A strict-correlation bound on the ground state of three electrons hopping on 9 sites of a honeycomb lattice

A finite lattice model has three spin-polarized electrons, at most one per site. Along two unit vectors at 60°, the sites are A (1,0), B (0,1), C (0,2), D (1,2), E (1,3), F (2,3), G (0,4), H (2,4), J (0,5):

   A
  B
   C D
      E F
     G   H
      J

The gate-screened pair energy 200(1/r − 1/√(r² + 4)) is rounded to w = 111, 40, 29, 15, 11, 8, 7, 5, 4, 4 at squared distances r² = 1, 3, 4, 7, 9, 12, 13, 16, 19, 21. With n_i counting the particles on site i, the Hamiltonian is Ĥ = T + W, where W is the total repulsion and T hops with amplitude −t = −50 along the bonds AB, BC, CD, DE, EF, EG, FH, GJ. E₀ is its lowest eigenvalue.

Bounds are rounded outwards (lower ones down, upper ones up). Gaps come from the printed numbers.

The pair energies are
    B   C   D   E   F   G   H   J
A 111  40  29  11   7   7   4   4
B     111  40  15   8  11   4   5
C         111  40  15  29   8  11
D             111  40  40  15  15
E                 111 111  40  40
F                      40 111  29
G                          29 111
H                              40

Upper bounds. Without hopping, a best configuration (list of occupied sites) is AFJ, with repulsion 7 + 4 + 29 = 40, so E₀ ≤ 40. A trial vector from diagonalizing 84 states gives E₀ ≤ −153.18, with ⟨n⟩ = A 0.28, B 0.48, C 0.21, D 0.10, E 0.24, F 0.44, G 0.42, H 0.41, J 0.42. Gaps are relative to the 193.18 that hopping gains.

Lower bounds. For any potential u, Ĥ = (T + Σ u_i n_i) + (W − Σ u_i n_i). The first part describes free fermions, and is at least the sum of its lowest filled levels, which are rounded down here. The second is classical, and is at least its minimum over the 84 configurations.
1. Take u = 0. The filled levels sum to −102.11 − 76.02 − 50.00 = −228.13. The classical minimum is 40, at AFJ (tied with AGH). So E₀ ≥ −188.13 (gap 18%).
2. Take the mean field of the trial occupations, Σ_{j≠i} w_ij ⟨n_j⟩, rounded and shifted: u = (3, 0, 38, 50, 84, 40, 46, 20, 19). The filled levels sum to −67.58 − 45.18 − 20.10 = −132.86. The classical minimum is 88 − 142 = −54, at CEH. So E₀ ≥ −186.86 (gap 17%).
3. Maximize over u, which is Kohn–Sham theory with the strictly correlated functional, and round: u = (0, 5, 26, 45, 52, 26, 37, 11, 12). The filled levels sum to −71.10 − 57.98 − 29.40 = −158.48. The classical minimum is 48 − 57 = −9, at ADJ (tied with AEJ, AFG, BEH, BEJ, BFG, BGH, CFJ and DGH). So E₀ ≥ −167.48 (gap 7.4%).

Before u is rounded, mixtures of the free ground states and of the classical minima share one density, A 0.27, B 0.47, C 0.23, D 0.13, E 0.28, F 0.44, G 0.38, H 0.41, J 0.39 (uncertified). The determinant of the filled levels is itself a trial state, with energy at most −149.6. The gap of 14.30 has two sources: the trial vector lies 2.56 above step 3's sum of levels and 11.74 above its classical minimum. Eight of the vector's likeliest configurations are
configuration | repulsion W | Σu | W − Σu above its minimum | probability
BFG | 8 + 11 + 40 = 59 | 68 | 0 | 0.092
BFJ | 8 + 5 + 29 = 42 | 43 | 8 | 0.090
BGH | 11 + 4 + 29 = 44 | 53 | 0 | 0.086
BHJ | 4 + 5 + 40 = 49 | 28 | 30 | 0.053
AFG | 7 + 7 + 40 = 54 | 63 | 0 | 0.052
AFJ | 7 + 4 + 29 = 40 | 38 | 11 | 0.048
AGH | 7 + 4 + 29 = 40 | 48 | 1 | 0.048
CFJ | 15 + 11 + 29 = 55 | 64 | 0 | 0.046

Changing the hopping, with u optimized anew and each gap relative to that hopping's gain:
t | E₀ ≥, with u = 0 | E₀ ≥, best u | E₀ ≤ | gap
2 | 30.8 | 34.44 | 37.28 | 104%
8 | 3.5 | 12.68 | 18.58 | 28%
20 | −51.3 | −36.26 | −26.93 | 14%
50 | −188.2 | −167.48 | −153.18 | 7.4%
80 | −325.0 | −301.87 | −285.34 | 5.1%
200 | −872.5 | −846.31 | −826.42 | 2.3%